Excited levels of the field of an exponential charge, bounded by tangent power laws

In the continuum in three dimensions, H = −½∇² + V(r) in atomic units, with V(r) = −1/r + (1/r + 0.25)e^(−0.5r). A level (n,ℓ) has n radial nodes and angular momentum ℓ. Bound (0,5), (1,4), (3,1), (2,3), (1,5) and (8,1), with errors relative to each level's binding energy.

Bounds are rounded outwards (lower ones down, upper ones up). Errors and gaps come from the printed numbers.

Here V′ = 1/r² − 0.125(8 + 4r + r²)e^(−0.5r)/r² is positive, and V″ = 0.0625(32 + 16r + 4r² + r³)e^(−0.5r)/r³ − 2/r³. If V is a convex function of h(r), each tangent c + a h lies below V and bounds every level from below, by min–max. Concavity gives upper bounds. Any contact radius t is valid. The tables round the best t, and give the tangent's a and c, the level in the potential a h, and the bound that results. Errors are measured from the middle of the node count's intervals, in the last table.

For h = −1/r, rV″ + 2V′ = 0.0625r e^(−0.5r) is positive, so V is convex in h. Then a = 1 − 0.125(8 + 4t + t²)e^(−0.5t) and c = −0.125(2 + t)e^(−0.5t). The Coulomb levels give E ≥ c − 0.5a²/N², with N = n + ℓ + 1. This is best where t³V′ = t − 0.125t(8 + 4t + t²)e^(−0.5t) equals N².
level | N | t | a | c | level of a h | lower | error
(0,5) | 6 | 36 | 0.9999972 | −0.00000007 | −0.01388881 | −0.0138889 | 0.015%
(1,4) | 6 | 36 | 0.999997 | −0.0000001 | −0.0138888 | −0.013889 | 0.27%
(3,1) | 5 | 25 | 0.9997 | −0.00001 | −0.01999 | −0.0200 | 18%
(2,3) | 6 | 36 | 1.0000 | −7×10⁻⁸ | −0.013889 | −0.01389 | 1.8%
(1,5) | 7 | 49 | 1.000000 | −1×10⁻¹⁰ | −0.01020408 | −0.0102041 | 0.024%
(8,1) | 10 | 100 | 1.000 | −2×10⁻²¹ | −0.005000 | −0.00501 | 8.8%

For h = r², rV″ − V′ = 0.0625(48 + 24r + 6r² + r³)e^(−0.5r)/r² − 3/r² is negative, so V is concave in h. Then a = 0.5/t³ − 0.0625(8 + 4t + t²)e^(−0.5t)/t³ and c = 0.0625(24 + 8t + t²)e^(−0.5t)/t − 1.5/t. The oscillator gives E ≤ c + M√(0.5a), with M = 4n + 2ℓ + 3. This is best where t³V′ = t − 0.125t(8 + 4t + t²)e^(−0.5t) equals 0.25M².
level | M | t | a | c | level of a h | upper | error
(0,5) | 13 | 42 | 6.749×10⁻⁶ | −0.03571 | 0.02388 | −0.0118 | 15%
(1,4) | 15 | 56 | 2.847×10⁻⁶ | −0.02679 | 0.01790 | −0.0088 | 36%
(3,1) | 17 | 72 | 1.3396×10⁻⁶ | −0.02083 | 0.01391 | −0.0069 | 59%
(2,3) | 17 | 72 | 1.3396×10⁻⁶ | −0.02083 | 0.01391 | −0.0069 | 49%
(1,5) | 17 | 72 | 1.3396×10⁻⁶ | −0.02083 | 0.01391 | −0.0069 | 32%
(8,1) | 37 | 340 | 1.272×10⁻⁸ | −0.004412 | 0.002951 | −0.00146 | 68%

A validated node count gives the true levels. They are shown with the gap between the best bounds above and the uncertified mean radius:
level | E between | envelope gap | ⟨r⟩
(0,5) | −0.01388678 and −0.01388677 | 15% | 39.0
(1,4) | −0.0138513 and −0.0138512 | 37% | 44.2
(3,1) | −0.01699 and −0.01698 | 77% | 43.1
(2,3) | −0.013644 and −0.013643 | 51% | 49.1
(1,5) | −0.01020168 and −0.01020167 | 32% | 58.5
(8,1) | −0.004605 and −0.004604 | 77% | 162

Of the five steps between these levels in order of energy, the envelopes prove (1,5) < (8,1). Convexity in −1/r itself (Baumgartner–Grosse–Martin) puts (1,4) above (0,5) and (2,3) above (1,4), in fact by 0.000036 and 0.00021. Concavity in r² puts (3,1) below (2,3) and (2,3) below (1,5), in fact by 0.0033 and 0.0034.